A donor with mass ratio 5 in a magnetic field of 0.8, odd in z: finding a lower bound with a short, complete proof

An electron moves at distance r from a charge 1 fixed at the origin, and at distance ρ from the z axis. Its mass is 5 along z and 1 across, so throughout, the z terms of ∇² and of products of gradients are divided by 5. A magnetic field of strength 0.8 is parallel to z. In the symmetric gauge, and with spin left out, it adds 0.8²/8 times the squared distance from the axis. E is the lowest level with angular momentum 0 about the z axis that is odd in z. In the crystal's effective atomic units
  H = −∇²/2 + V, with V = 2ρ²/25 − 1/r.
A large variational calculation gives a computed E, which guides the searches but is not used in the proofs. The task is to prove a lower bound without a basis set, and to find an upper bound.

The configurations are 0 ≤ ρ ≤ r. The lowest state is unique and has no nodes beyond those that its symmetry forces, so it is χ times a function of r and ρ, where χ = z. As ∇²χ = 0, ∇²(χf) = χΔf, where Δf = ∇²f + 2∇χ·∇f/χ. Then
  |∇r|² = 1/5 + 4ρ²/(5r²), |∇ρ|² = 1, ∇r·∇ρ = ρ/r, Δr = 12/(5r) − 4ρ²/(5r³), Δρ = 1/ρ.

The local energy of φ = χ exp(−S) is
  W = Hφ/φ = V + ΔS/2 − |∇S|²/2.
For any state ψ of this form, integration by parts gives ⟨ψ|H − W|ψ⟩ = ∫|∇ψ − ψ∇φ/φ|²/2 ≥ 0, so E ≥ inf W (Barta's inequality). Here S must be finite inside the region. It may have cusps, but no kink across a surface, which would add a delta function to W. To be checked by hand, the proof must be short, so allow at most 25 terms in the numerator of W minus a constant, as one fraction in r and ρ. Limits are for ε → 0⁺. Proved bounds are rounded outwards, the window comes from the printed bounds, and its percentage is rounded up.

A beam search adds simple terms to S one at a time, within that limit, with constants sized from the variational calculation. At each step it keeps up to three forms of S, judged by their gap to the computed E and the length of the numerator, and in all it tries about 110. The steps below retrace the start of the winning form, and show in hindsight that all but the last fall short of the final bound. Each new term is compared with others that are picked afterwards, from those that do clearly worse, or from the best few of those that are too long for the search.

Start with S = αr, for which
  W = (6α − 5)/(5r) − 2αρ²/(5r³) − α²/10 − 2α²ρ²/(5r²) + 2ρ²/25.
A search over simple configurations finds one that bounds inf W from above.
  At r = 1, ρ = 1 (perpendicular to the axis), W is W₁ = −α²/2 + 4α/5 − 23/25.
So inf W ≤ W₁ = −3/5 − (5α − 4)²/50. Whatever the coefficients, that is at most −0.6.

Some candidates for a term βf, with all the coefficients optimized (computed):
  f | terms in the numerator | best β | inf W
  ln(3 + r) | 10 | −1.2 | −0.71
  r²/(3 + r) | 14 | 0.21 | −0.72
  ρ²/r | 8 | −0.63 | −0.36
  ρ³/r | 13 | no gain (meaning under about 1% of what is left to gain)
  ρ⁴/(r³(3 + r)) | 30 | −1.1 | −0.38
  ln(2 + ρ) | 15 | no gain
Another candidate within the limit, ρ³/r², does better at this step. But the winning form has f = ρ²/r, for which Δf = 4/r − 6ρ²/r³ + 12ρ⁴/(5r⁵), so that S = αr + βρ²/r and
  W = (6α + 10β − 5)/(5r) − (2α + 15β)ρ²/(5r³) + 6βρ⁴/(5r⁵) − 2β²ρ²/r² + 2ρ²/25 − (α − βρ²/r²)²/10 − 2ρ²(α − βρ²/r²)²/(5r²) − 2βρ²(α − βρ²/r²)/r².
A search over simple configurations finds a few that bound inf W from above.
  At r = 1, ρ = 1 (perpendicular to the axis), W is W₁ = −α²/2 − αβ − β²/2 + 4α/5 + β/5 − 23/25.
  At r = 1, ρ = 0 (along the axis), W is W₂ = −α²/10 + 6α/5 + 2β − 1.
So inf W ≤ 2W₁/3 + W₂/3 = −11α²/30 − 2αβ/3 − β²/3 + 14α/15 + 4β/5 − 71/75 = −1/3 − (11α + 10β − 14)²/330 − (5β + 4)²/825. Whatever the coefficients, that is at most −0.33.

Some candidates for a term γf, with all the coefficients optimized (computed):
  f | terms in the numerator | best γ | inf W
  ρ⁴/r² | 14 | −0.091 | −0.293
  r² | 12 | no gain
  ρ⁶/r⁵ | 14 | −0.091 | −0.222
  ρ²/(1 + r)² | 33 | −1.0 | −0.311
  ln(0.5 + r² − ρ²) | 30 | 0.28 | −0.211
  ln(2 + ρ²) | 22 | −0.049 | −0.344
  ln(2 + ρ) | 24 | 0.28 | −0.307
The winning form has f = ρ⁶/r⁵, for which Δf = 36ρ⁴/r⁵ − 66ρ⁶/r⁷ + 28ρ⁸/r⁹, so that S = αr + βρ²/r + γρ⁶/r⁵.
The winning form has one more term, ρ, which raises inf W to about −0.202 (computed). But no short proof is found beyond this step, so stop here.
This step's optimum has α ≈ 1.49, β ≈ −0.395 and γ ≈ −0.0910. To leave room to round the coefficients, aim for E ≥ −0.23. No short proof of that is found, so settle for E ≥ −0.26. The best bound proved along the way is E ≥ −0.21, with S = 8r/5 − ρ²/(2r) − ρ⁶/(10r⁵) + ρ/15, but its proof is not short enough to check by hand.

Round the coefficients to fractions one at a time, optimizing the rest again. Repeat with larger denominators, and keep the shortest proof found. With S = 37r/24 − 5ρ²/(12r) − ρ⁶/(12r⁵),
  ∂S/∂r = 37/24 + 5ρ²/(12r²) + 5ρ⁶/(12r⁶)
  ∂S/∂ρ = −5ρ/(6r) − ρ⁵/(2r⁵)
  ΔS = 61/(30r) + 19ρ²/(15r³) − 4ρ⁴/r⁵ + 11ρ⁶/(2r⁷) − 7ρ⁸/(3r⁹)
Multiply W + 0.26 by D = 28800r¹⁴, which is positive, one part at a time:
  D(V + 0.26) = −28800r¹³ + 7488r¹⁴ + 2304r¹⁴ρ²
  DΔS/2 = 29280r¹³ + 18240r¹¹ρ² − 57600r⁹ρ⁴ + 79200r⁷ρ⁶ − 33600r⁵ρ⁸
  D|∇S|²/2 = 5(37r⁶ + 10r⁴ρ² + 10ρ⁶)²(r² + 4ρ²) − 200r²ρ²(37r⁶ + 10r⁴ρ² + 10ρ⁶)(5r⁴ + 3ρ⁴) + 400r⁴ρ²(5r⁴ + 3ρ⁴)²
    = 6845r¹⁴ + 4080r¹²ρ² + 5300r¹⁰ρ⁴ − 4500r⁸ρ⁶ − 200r⁶ρ⁸ + 7600r⁴ρ¹⁰ − 5500r²ρ¹² + 2000ρ¹⁴
  N = D(W + 0.26) = 480r¹³ + 18240r¹¹ρ² − 57600r⁹ρ⁴ + 79200r⁷ρ⁶ − 33600r⁵ρ⁸ + 643r¹⁴ − 4080r¹²ρ² − 5300r¹⁰ρ⁴ + 4500r⁸ρ⁶ + 200r⁶ρ⁸ − 7600r⁴ρ¹⁰ + 5500r²ρ¹² − 2000ρ¹⁴ + 2304r¹⁴ρ²
Take out squares, and factors that can't be negative in any configuration:
  N = ρ²(3ρ² − 2r²)²(7600r⁵ + 57r³ρ² + 40r⁶ + 524ρ⁶)(r² − ρ²)/2 + 2260r¹²ρ²(1 − r)² + r⁹ρ²(194r² + 165ρ²)(6 − 5r)²/2 + 2r²(240r⁹ + 14r⁷ρ² + 72r⁵ρ⁴ + 315r¹⁰ + 15r⁸ρ² + 2039r⁴ρ⁶ + 1705r²ρ⁸ + ρ¹⁰ + 1040r⁹ρ²)(r² − ρ²) + 3r⁵ρ⁸/2 + 513r³ρ¹⁰/2 + 13r¹⁴ + 2r⁸ρ⁶ + 358ρ¹⁴ + 15r¹³ρ² + 35r¹¹ρ⁴/2 + 44r¹⁴ρ²
In the final forms, every term is a product of squares and of factors that are nonnegative in the allowed ranges, so W ≥ −0.26 everywhere, and E ≥ −0.26.

For an upper bound, try ψ = χP exp(−S), with S = αr and P a polynomial. With the parameters optimized (computed), a constant polynomial gives −0.069.
For one more term in it, eight candidates are tried. The best, and a few of those that do clearly worse, would give:
  r: −0.078
  r⁴: −0.074
  rρ²: −0.071
  ρ²: −0.094
Keep ρ².
The other seven are tried for the next term, and are listed in the same way:
  r² − ρ²: −0.108
  r⁴: −0.099
  r: −0.111
Keep r.

Take S = 9r/4 and P = 2 + 3ρ² + 3r. By the variational principle E ≤ ⟨WP² + |∇P|²/2⟩/⟨P²⟩, where ⟨X⟩ is the mean of X with weight |χ|² exp(−2S). Here
  W = V + ΔS/2 − |∇S|²/2 = 17/(10r) − 9ρ²/(10r³) − 81/160 − 81ρ²/(40r²) + 2ρ²/25
  P² = 4 + 12r + 9r² + 12ρ² + 18rρ² + 9ρ⁴
  |∇P|²/2 = 9/10 + 18ρ²/(5r²) + 18ρ²/r + 18ρ²
Averaged over directions with weight |χ|², ρ² → 2r²/5, ρ⁴ → 8r⁴/35 and ρ⁶ → 16r⁶/105. The radial integral has the weight r⁴, with r from 0 to ∞. Every integrand is then a polynomial times an exponential, and ∫rⁿ exp(−kr) = n!/kⁿ⁺¹.
With the exact means, ⟨P²⟩ ≈ 62.80 and ⟨WP² + |∇P|²/2⟩ ≈ −6.887, which proves E ≤ −0.109.

Together, −0.26 ≤ E ≤ −0.109, a window of 0.151. The continuum for this symmetry starts at 0.4, so the state is bound, and the window is at most 30% of its binding energy.